Freezing one spin at a time: a lower bound for a 12-site piece of the triangular lattice in the attractive Hubbard model

The sites, with one orbital each, lie on a triangular grid:

         1
   2   3   4
 5   6       7   8
       9  10  11
        12

The 18 nearest-neighbour bonds are 2–3–4, 5–6, 7–8, 9–10–11, 1–3, 1–4, 2–5, 2–6, 3–6, 4–7, 6–9, 7–10, 7–11, 8–11, 9–12 and 10–12. The Hamiltonian is H = −t Σ hᵢⱼ + U Σ nᵢ↑nᵢ↓, where hᵢⱼ = Σσ (c†ᵢσ cⱼσ + h.c.) hops along a bond. Here t = 1 and U = −4, so energies are in units of t.

We bound E₀, the lowest energy of this finite lattice model with six electrons, from below using only 12×12 matrices.

Bounds are rounded outwards (lower ones down, upper ones up), unless marked “about”. Gaps and percentages come from the printed numbers.

The one-electron levels are −3.182, −2.651, −1.912, −1.247, 0.274, 0.445, 0.594, 0.714, 1.377, 1.588, 1.802 and 2.199, so six free electrons close a shell below a gap of 0.665. Minimizing the one-body part and the interaction separately gives about −27.49. From above, the best determinant found gives −18.878 and a Lanczos vector of spin 0 over 48,400 determinants gives E₀ ≤ −20.310, a correlation energy of 1.432.

Every multiplet has a state with three electrons of each spin. Write H = H↑ + H↓, where H↑ has the up spins' one-body terms and half of the interaction. The down electrons don't move in H↑ (a Falicov–Kimball model), so its minimum is found by freezing them on three sites, lowering those by 2, and filling the lowest three levels. H↓ has the same minimum. There are 220 patterns, in 110 symmetry classes, and all were bounded in interval arithmetic in <0.01 s. These are the lowest eight and the highest two. A bond is cut if just one of its ends holds a frozen electron.

frozen on | equivalent patterns | bonds cut | moving electrons there | energy ≥
{3, 7, 9} | 2 | 11 | 1.82 | −10.4791
{4, 6, 7} | 2 | 9 | 1.73 | −10.3804
{2, 4, 10} | 2 | 10 | 1.79 | −10.3502
{3, 6, 7} | 2 | 10 | 1.70 | −10.3414
{3, 6, 10} | 2 | 10 | 1.70 | −10.3414
{2, 7, 9} | 2 | 10 | 1.79 | −10.3326
{1, 6, 10} | 2 | 10 | 1.78 | −10.3182
{1, 6, 7} | 2 | 10 | 1.78 | −10.2989
{2, 5, 6} | 2 | 3 | 1.03 | −9.4902
{2, 5, 8} | 2 | 5 | 1.26 | −9.4318

With {3, 7, 9} frozen, the filled levels are −4.071, −3.455 and −2.953, and the next is −1.501. No pattern cuts more than its 11 bonds. Before rounding, the filled levels add up to the table's first energy, so E₀ ≥ 2×(−10.4791) = −20.9582. That closes 91% of the distance from −27.49 to the upper bound and leaves 45% of the correlation energy.

Nothing yet makes the frozen and the moving electrons share one density, as the two spins do at Sᶻ = 0 in any multiplet. Adding Σ wᵢ(nᵢ↑ − nᵢ↓) to H↑ and subtracting it from H↓ leaves H unchanged, and keeps the halves mirror images. A moving electron now pays wᵢ and a frozen one −wᵢ. The table gives mean densities per spin and site for the pattern above, each rounded on its own, and tuned values of w, with w₁ = 0.

equivalent sites | frozen | moving | trial state | w
1, 12 | 0 | 0.11 | 0.17 | 0
2, 11 | 0 | 0.14 | 0.22 | 0.01
3, 10 | 1/2 | 0.39 | 0.33 | −0.21
4, 9 | 1/2 | 0.40 | 0.30 | −0.28
5, 8 | 0 | 0.08 | 0.12 | 0.24
6, 7 | 1/2 | 0.39 | 0.35 | −0.22

lowest patterns now | bonds cut | filled levels' sum ≥ | Σw over the pattern | energy ≥
{2, 4, 10} | 10 | −10.7826 | −0.48 | −10.3026
{1, 6, 11} | 9 | −10.5125 | −0.21 | −10.3025
{1, 5, 11} | 7 | −10.0517 | 0.25 | −10.3017
{3, 7, 9} | 11 | −11.0103 | −0.71 | −10.3003
{1, 5, 10} | 8 | −10.2699 | 0.03 | −10.2999
{3, 8, 9} | 9 | −10.5486 | −0.25 | −10.2986

So E₀ ≥ 2×(−10.3026) = −20.6052, and the gap shrinks by 54%, to 21% of the correlation energy. For other U and electron numbers N the same steps give:

U | N | a lowest pattern at w = 0 | bonds cut | E₀ ≥ | with tuned w | E₀ ≤ (determinant)
0.5 | 6 | {1, 5, 8} | 6 | −15.260 | −15.120 | −15.093
2 | 6 | {1, 5, 8} | 6 | −14.732 | −14.312 | −13.916
4 | 6 | {1, 5, 8} | 6 | −14.272 | −13.802 | −12.421
8 | 6 | {1, 4, 5} | 5 | −13.807 | −13.468 | −10.159
16 | 6 | {1, 4, 5} | 5 | −13.486 | −13.258 | −8.557
−4 | 2 | {3} | 4 | −7.557 | −7.371 | −6.834
−4 | 4 | {6, 7} | 8 | −14.872 | −14.462 | −13.423
−4 | 8 | {2, 4, 9, 11} | 12 | −26.130 | −25.981 | −23.605
−4 | 10 | {2, 4, 8, 9, 10} | 13 | −29.939 | −29.713 | −27.288
−4 | 12 | {3, 4, 5, 8, 9, 10} | 14 | −33.611 | −33.164 | −30.988